Six spin-polarized electrons on Haldane's sphere at 2l = 13 with softened Coulomb repulsion

N = 6 spin-polarized electrons share the 14 orbitals of one Landau level on a sphere, a finite shell with l = 13/2. That is the value 2l = 2 N + 1 of the anti-Pfaffian ν = 1/2 state. With n_m the number of pairs of angular momentum 2l − m (m odd), and Haldane's pseudopotentials V_m as coefficients,
H = 0.3283 n₁ + 0.2618 n₃ + 0.2282 n₅ + 0.2088 n₇ + 0.1973 n₉ + 0.1909 n₁₁ + 0.1883 n₁₃.
These are the rounded values for 1/√(r² + 4) (in units of e²/εℓ) in the n = 0 Landau level, with r the chord in magnetic lengths ℓ and radius √(13/2). There is no neutralizing background. Bound the ground-state energy E.

Bounds are rounded outwards (lower ones down, upper ones up), and the certificate's constant down. Gaps come from the printed numbers.

The 7 numbers n_m ≥ 0 sum to 15. Spread evenly over the pair states they give 3.8271, the mean energy of all 3,003 states. The occupations 10000111100001 of the L_z orbitals give E ≤ 3.6709. An unrestricted determinant (40 ms) gives E ≤ 3.6475. The best vector in 151 occupation states (9 ms) gives E ≤ 3.5988. Gaps to the best upper bound are given as shares of the 0.2283 gained below that mean.

Minimizing ⟨H⟩ over mean n_m, under conditions that every state obeys, bounds E from below. The rank-k density multipole has the square G_k = 6 + 2 Σ R_k(m) n_m ≥ 0, where the 6j symbol in R_k(m) = 14(−1)^m{13/2 13/2 13−m; 13/2 13/2 k} makes it a polynomial in x = (13 − m)(14 − m)/97.5 − 1: R₁ = x, R₂ = (195 x² + 2 x − 65)/128.
With G₁ alone, the minimum 3.5025 has n₃ = 45/19 and n₅ = 240/19, where R₁ ≈ 0.128, −0.262 and G₁ = 0. Dually, with rounded multipliers, every V_m ≥ 0.2507 + 0.0862 R₁, and Σ R_k n_m ≥ −3, so E ≥ 15·0.2507 − 3·0.0862 ≥ 3.5019.
With G₁ and G₂ alone, the minimum 3.5641 has n₃ ≈ 7.28, n₅ = 195/38 and n₁₃ = 57/22, where R₂ ≈ −0.481, −0.408, 1.000 and G₁ = G₂ = 0. Dually, again with rounded multipliers, every V_m ≥ 0.2592 + 0.0897 R₁ + 0.0187 R₂, so E ≥ 15·0.2592 − 3·0.1084 ≥ 3.5628.
With G₁, …, G₈ alone, the minimum 3.5643 has n₃ ≈ 7.32, n₅ ≈ 5.03, n₁₁ ≈ 0.437 and n₁₃ ≈ 2.21, where R₇ ≈ −0.353, 0.336, 0.238, −1.000 and G₁ = G₂ = G₇ = 0.
With G₁, …, G₁₀ alone, the minimum 3.5649 has n₃ ≈ 7.45, n₅ ≈ 4.71, n₁₁ ≈ 1.83 and n₁₃ ≈ 1.00, where R₉ ≈ −0.197, −0.306, 0.500, −1.000 and G₁ = G₂ = G₉ = 0.
Each row gives the bound, and the multipole that its minimum violates most, both from unrounded n_m.
conditions | E ≥ | gap | worst multipole | time
G_k, k ≤ 1 | 3.5025 | 42% | G₂ = −6.6 | <1 ms
G_k, k ≤ 2 | 3.5641 | 15% | G₉ = −5.2 | <1 ms
G_k, k ≤ 3 | 3.5641 | 15% | G₉ = −5.2 | <1 ms
G_k, k ≤ 4 | 3.5641 | 15% | G₉ = −5.2 | <1 ms
G_k, k ≤ 5 | 3.5641 | 15% | G₉ = −5.2 | <1 ms
G_k, k ≤ 6 | 3.5641 | 15% | G₉ = −5.2 | <1 ms
G_k, k ≤ 8 | 3.5643 | 15% | G₉ = −4.0 | <1 ms
G_k, k ≤ 10 | 3.5649 | 15% | all ≥ 0 | <1 ms
Onsager's choice, subtracting the potential's own multipole expansion, gives 3.5302 (gap 30%).

A rounded certificate for the full linear program subtracts
0.0448 G₁ + 0.0094 G₂ + 0.0002 G₉
from H, leaving the constant −0.326400 and pair energies ≥ 0.259384. So E ≥ 15·0.259384 − 0.326400 ≥ 3.5643. The best trial state's excess of 0.0345 over that sits, by unrounded values, in n₁ (53%) and G₂ (40%), with the other 7% in smaller terms. The unrounded certificate, which isn't printed, proves the stronger 3.5649.

For cubic O, O†O + OO† has no three-body part, so it constrains the n_m too. Its positivity for O = a†a†a† (T1: 15 blocks up to 2×2, 20 ms) gives 3.5683 (gap 13%). Adding O = a†a†a (T2: 19 blocks up to 7×7, 50 ms) gives 3.5827 (gap 7.1%). In all, 3.5827 ≤ E ≤ 3.5988, with the lower bound from the run with T2, whose own certificate isn't printed.

The mean n_m at each optimum, and the structure factor from all the unrounded n_m (uncertified):
m | x | spread evenly | linear program | + T1, T2 | best trial
1 | 0.60 | 4.12 | 0 | 0.61 | 1.29
3 | 0.13 | 3.46 | 7.45 | 6.74 | 5.04
5 | −0.26 | 2.80 | 4.71 | 3.44 | 4.70
7 | −0.57 | 2.14 | 0 | 1.23 | 1.25
9 | −0.79 | 1.48 | 0 | 1.33 | 0.77
11 | −0.94 | 0.82 | 1.83 | 1.32 | 1.47
13 | −1.00 | 0.16 | 1.00 | 0.34 | 0.49
G_k/6 for k = 1, …, 12, linear program: 0, 0, 0.26, 2.63, 0.80, 1.05, 0.46, 0.38, 0, 0.31, 0.55, 1.30.
+ T1, T2: 0.00, 0.12, 0.58, 1.81, 1.24, 0.79, 0.50, 0.31, 0.28, 0.45, 0.67, 0.77.
Best trial: 0.00, 0.24, 0.69, 1.73, 0.68, 0.86, 0.75, 0.54, 0.31, 0.31, 0.56, 0.89.

Adding ⟨H⟩ ≤ 3.5988 and extremizing each quantity proves that every ground state has 0.53 ≤ ⟨n₁⟩ ≤ 1.63, 4.03 ≤ ⟨n₃⟩ ≤ 7.36, 5.21 ≤ ⟨G₄⟩ ≤ 12.64 and G₁ ≤ 0.322. As L(L + 1) = 48.75 G₁, its angular momentum is L ≤ 3, out of a possible 24.